One qubit and two modes with longitudinal and rotating-wave coupling

With Pauli matrices X, Y, Z and untruncated oscillators a and b, in units of a's quantum,
H = a†a + 0.5b†b + 0.6Z(a + a†) + [(0.8X − 0.8iY)b† + h.c.].
Bound the ground energy E from below, by sums of squares and by constraints on the ground state's moments.

Bounds are rounded outwards (lower ones down, upper ones up). Gaps and percentages come from the printed numbers, unless stated otherwise.

H is real and commutes with Z(−1)^(b†b). A Ritz state with up to 8 quanta gives E ≤ −1.59952, which is S ≈ 1.60 below the uncoupled level at 0. Dropping the squares A†A with A = 0.6Z + a and 0.5A†A with A = 1.6X − 1.6iY + b leaves −2.92 − 2.56Z, so E ≥ −5.4800, a gap of 2.4 S.

Any other squares A†A may be dropped too, if what remains acts on the qubit alone. Letting A combine a, a†, b, b† and qubit operators of the same symmetry gives −3.1461, closing 60% of that gap. Further terms in A, the best pair first, with the runners-up in brackets:
Zb and Zb†: −1.9023, 92% closed (in their place, the pair with Xb would reach about −2.8511 and that with iYb −2.8511).
Xa and Xa†: −1.6107, 99.7% closed (in their place, the pair with iYa would reach about −1.6107 and that with Za −1.9023).

Pruned and rounded, such a certificate is H = R + Σ Qᵢⱼvᵢ†vⱼ, with Q positive semidefinite and given by its lower triangle:
v = (a),
Q = [0.02].
v = (X, iY, b, b†, Xa, Xa†, Zb, Zb†),
Q = [0.03; 0.1, 1.55; −0.03, −0.4, 0.13; 0.03, 0.4, −0.1, 0.12; 0.02, −0.34, 0.07, −0.07, 0.91; −0.02, −0.26, 0.07, −0.07, 0, 0.07; 0.03, 0.4, −0.1, 0.1, −0.07, −0.07, 0.13; 0.03, 0.4, −0.1, 0.1, −0.07, −0.07, 0.1, 0.12].
Expanding reproduces H's terms with oscillators, for example:
Za: 0.34 + 0.26 = 0.6
Xb: −0.03 + 0.03 + 0.4 + 0.4 = 0.8
iYb: −0.03 + 0.03 + 0.4 + 0.4 = 0.8
a†a: 0.02 + 0.91 + 0.07 = 1
b†b: 0.13 + 0.12 + 0.13 + 0.12 = 0.5
a: 0.02 − 0.02 = 0
b²: −0.1 + 0.1 = 0
Xab: 0.07 − 0.07 = 0
Xb†a: 0.07 − 0.07 = 0
iYab: −0.07 + 0.07 = 0
What remains is R = −1.89, so E ≥ −1.89. This short version closes 93% of the first gap.

Allowing every A that is linear in the oscillators is the same as minimizing ⟨H⟩ over moments of degree 2 with all ⟨A†A⟩ ≥ 0, and gives −1.6097. An eigenstate also has ⟨[H, O]⟩ = 0, which that optimum violates. For example, with shares from unrounded bounds:
[H, Za] = −0.6 − Za − 1.6(Xab − Xb†a) − 1.6i(Yab + Yb†a) has the mean 0.023. Imposed alone, it closes under 1% of what is left.
[H, iYb] = −0.8 − 0.8Z − 0.5iYb + 1.2(Xab + Xa†b) − 1.6(Zb² + Zb†b) has the mean −0.0010. Imposed alone, it closes under 1% of what is left.
[H, Xb] = −0.8 − 0.8Z − 0.5Xb + 1.2i(Yab + Ya†b) + 1.6(Zb² − Zb†b) has the mean −0.0010. Imposed alone, it closes under 1% of what is left.
A ground state has ⟨O†[H, O]⟩ ≥ 0 as well, since O cannot lower its energy. The cases that limit the fourth moments are
O = a²: ⟨1.2Za†²a + 2a†²a²⟩ ≤ 0.
O = ab: ⟨0.8Xa†b†a − 0.8iYa†b†a + 0.6Za†b†b + 1.5a†b†ab⟩ ≤ 0.
O = b²: ⟨1.6Xb†²b − 1.6iYb†²b + b†²b²⟩ ≤ 0.

In the table O runs over the products whose commutator fits the degree, and ⟨Oᵢ†[H, Oⱼ]⟩ is a positive matrix.
constraints | moments | lower bound | gap/S | time
degree 2: squares | 17 | −1.6097 | 0.0064 | 10 ms
and [H, O] | 17 | −1.6096 | 0.0063 | 20 ms
and O†[H, O] | 17 | −1.6096 | 0.0063 | 30 ms
degree 4: squares alone | 75 | −1.6097 | 0.0064 | 50 ms
and O†[H, O] for O = a², ab, b² | 75 | −1.6085 | 0.0056 | 40 ms
and [H, O] | 75 | −1.6085 | 0.0056 | 40 ms
and O†[H, O] | 75 | −1.6085 | 0.0056 | 70 ms
Squares of degree 4 alone gain nothing, as their quartic terms cannot cancel. The solver's residuals are bounded with the ground state's ‖aᵏψ‖ ≤ 0.6ᵏ and ‖bᵏψ‖ ≤ 3.2ᵏ, which follow from taking those powers for O. Maximizing ⟨H⟩ under the last row's constraints gives E ≤ −1.517 with no trial state.

With ⟨H⟩ held below the Ritz bound, the sixth row encloses these moments of the equal mixture of ground states:
moment | first row's optimum (uncertified) | proved
⟨Za⟩ | −0.124 | [−0.14, −0.10]
⟨Xb⟩ | −0.751 | [−0.98, −0.51]
⟨iYb⟩ | −0.751 | [−0.98, −0.51]
⟨a²⟩ | 0.074 | [0.06, 0.08]
⟨a†a⟩ | 0.022 | [0.01, 0.04]
⟨b†b⟩ | 1.840 | [1.42, 2.30]